Lowest energy at 3 flux quanta per cell in a square lattice with plane group p4gm

A spinless charge in the infinite plane has H = (−i∇ − A)² + V, with

V = 0.4 C₁ + 0.2 C₂ − 0.2 C₃
C₁ = cos x cos y
C₂ = sin 2x sin y − sin x sin 2y
C₃ = cos 3x cos y + cos x cos 3y

Lengths are in units of a/2π and energies of (2πħ/a)²/2m, for a square of side a. Reciprocal vectors G = (h, j) have integer entries, and |G|² = h² + j². The field B = curl A is uniform, and B times the cell's area is 2π × 3. Bound the bottom E₀ of the spectrum.

Bounds are rounded outwards (lower ones down, upper ones up) unless marked ≈, and the factors exp(−X/2) and √(1 − exp(−X)) below are rounded up. Percentages come from the printed numbers.

The cell's area is 4π², so B ≈ 0.4774648, and without V the Landau levels are (2n + 1)B. Term by term V ≥ −(0.4×1 + 0.2×2 + 0.2×2) = −1.2, and subdividing the cell proves V ≥ v = −0.692. Hence E₀ ≥ B + v ≥ −0.215. By the diamagnetic inequality, E₀ is also at least its value with no field, which plane waves put above −0.027. To mix the two, let K = (−i∇ − A)² ≥ B and write H = 0.8K + (0.2K + V). The bracket is at least the bottom of −0.2∇² + V, which plane waves put above −0.124. So E₀ ≥ 0.8B − 0.124 ≥ 0.257, better than either.

Let P project on the lowest Landau level. It turns a wave exp(iG·r) into exp(−X/2) times a unitary, with X = |G|²/2B. These are the waves of V and V²:

wave | G² | sum of coefficients' sizes ≤ | X | exp(−X/2) ≤
C₁ | 2 | 1 | 2.094 | 0.351
C₂ | 5 | 2 | 5.24 | 0.073
C₃ | 10 | 2 | 10.5 | 0.006
C₅ = cos 2x cos 2y | 8 | 1 | 8.38 | 0.016
C₆ = sin 3x sin 2y − sin 2x sin 3y | 13 | 2 | 13.6 | 0.002
C₇ = cos 4x + cos 4y | 16 | 2 | 16.8 | 0.001
C₈ = sin 4x sin y − sin x sin 4y | 17 | 2 | 17.8 | 0.001
C₉ = cos 3x cos 3y | 18 | 1 | 18.8 | 0.001
C₁₀ = cos 4x cos 2y + cos 2x cos 4y | 20 | 2 | 20.9 | 0.001
C₁₁ = sin 4x sin 3y − sin 3x sin 4y | 25 | 2 | 26.2 | 0.001
C₁₂ = sin 5x sin 2y − sin 2x sin 5y | 29 | 2 | 30.4 | 0.001
C₁₃ = cos 4x cos 4y | 32 | 1 | 33.5 | 0.001
C₁₄ = cos 6x + cos 6y | 36 | 2 | 37.7 | 0.001
C₁₅ = cos 6x cos 2y + cos 2x cos 6y | 40 | 2 | 41.9 | 0.001

So ‖PVP‖ ≤ 0.4×0.351 + 0.4×0.073 + 0.4×0.006 = 0.172. Each wave leaks out of the level with amplitude √(1 − exp(−X)), so the squared coupling to higher levels is at most (0.4×0.937 + 0.4×0.998 + 0.4×1)² ≤ 1.3783. It's also at most ‖PV²P‖, and
V² = 0.08 − 0.02 C₁ − 0.08 C₂ + 0.02 C₃ − 0.02 C₅ + 0.06 C₆ − 0.05 C₇ + 0.02 C₈ − 0.02 C₉ − 0.01 C₁₀ + 0.02 C₁₁ − 0.02 C₁₂ + 0.02 C₁₃ + 0.01 C₁₄ + 0.01 C₁₅
makes that at most 0.08 + 0.02×0.351 + 0.16×0.073 + 0.04×0.006 + 0.02×0.016 + 0.12×0.002 + 0.1×0.001 + 0.04×0.001 + 0.02×0.001 + 0.02×0.001 + 0.04×0.001 + 0.04×0.001 + 0.02×0.001 + 0.02×0.001 + 0.02×0.001 ≤ 0.0999. The two blocks of H are at least B − 0.172 ≥ 0.3054 and 3B + v ≥ 0.7403. The 2×2 matrix with that diagonal and squared coupling 0.0999 gives E₀ ≥ 0.139, which is no improvement. From above, the level's Gaussian state damps each wave by exp(−X). Centred at (0, 1)π, where C₁ ≈ −1.00, C₂ ≈ 0 and C₃ ≈ −2.00, it gives E₀ ≤ 0.429.

The unitaries for (1, 0) and (0, 1) commute up to exp(±2πi × 1/3), so they reduce to 3×3 clock and shift matrices, times phases exp(iθ₁) and exp(iθ₂). Now let P keep N levels. At each θ, Ritz's method gives an upper bound. Any E < (2N + 1)B + v is a lower one if no eigenvalue falls below it on subtracting [PV²P − (PVP)²]/[(2N + 1)B + v − E] (Schur). The best state's energy is stationary in θ, so a grid of half-spacing δ misses it by at most ½Σ|V(G)|(|h| + |j|)²δ² ≈ 5.80δ², an allowance that the lower bounds include.

N | (2N + 1)B + v | E₀ ≥ | E₀ ≤ | width/(B − E₀) | allowance for θ | time
1 | 0.74 | 0.230 | 0.382 | 130% | 0.0022 | 1.7 s
2 | 1.70 | 0.325 | 0.382 | 49% | 0.00024 | 2.7 s
4 | 3.61 | 0.354 | 0.371 | 15% | 0.00024 | 3.2 s
8 | 7.42 | 0.3600 | 0.3627 | 2.3% | 2.7×10⁻⁵ | 5.5 s
20 | 18.88 | 0.360897 | 0.360930 | 0.028% | 2.7×10⁻⁵ | 17 s

So 0.360897 ≤ E₀ ≤ 0.360930, and the lattice lowers the energy by between 0.116534 and 0.116568. The lowest level's upper bound alone finds 82% of the proved 0.116534. At other fields:

flux quanta | B | E₀ | B − E₀
0 | 0 | [−0.027, −0.026] | [0.026, 0.027]
2 | 0.3183 | [0.215, 0.216] | [0.102, 0.104]
3 | 0.4774648 | [0.360897, 0.360930] | [0.116534, 0.116568]
6 | 0.9549 | [0.772, 0.774] | [0.180, 0.183]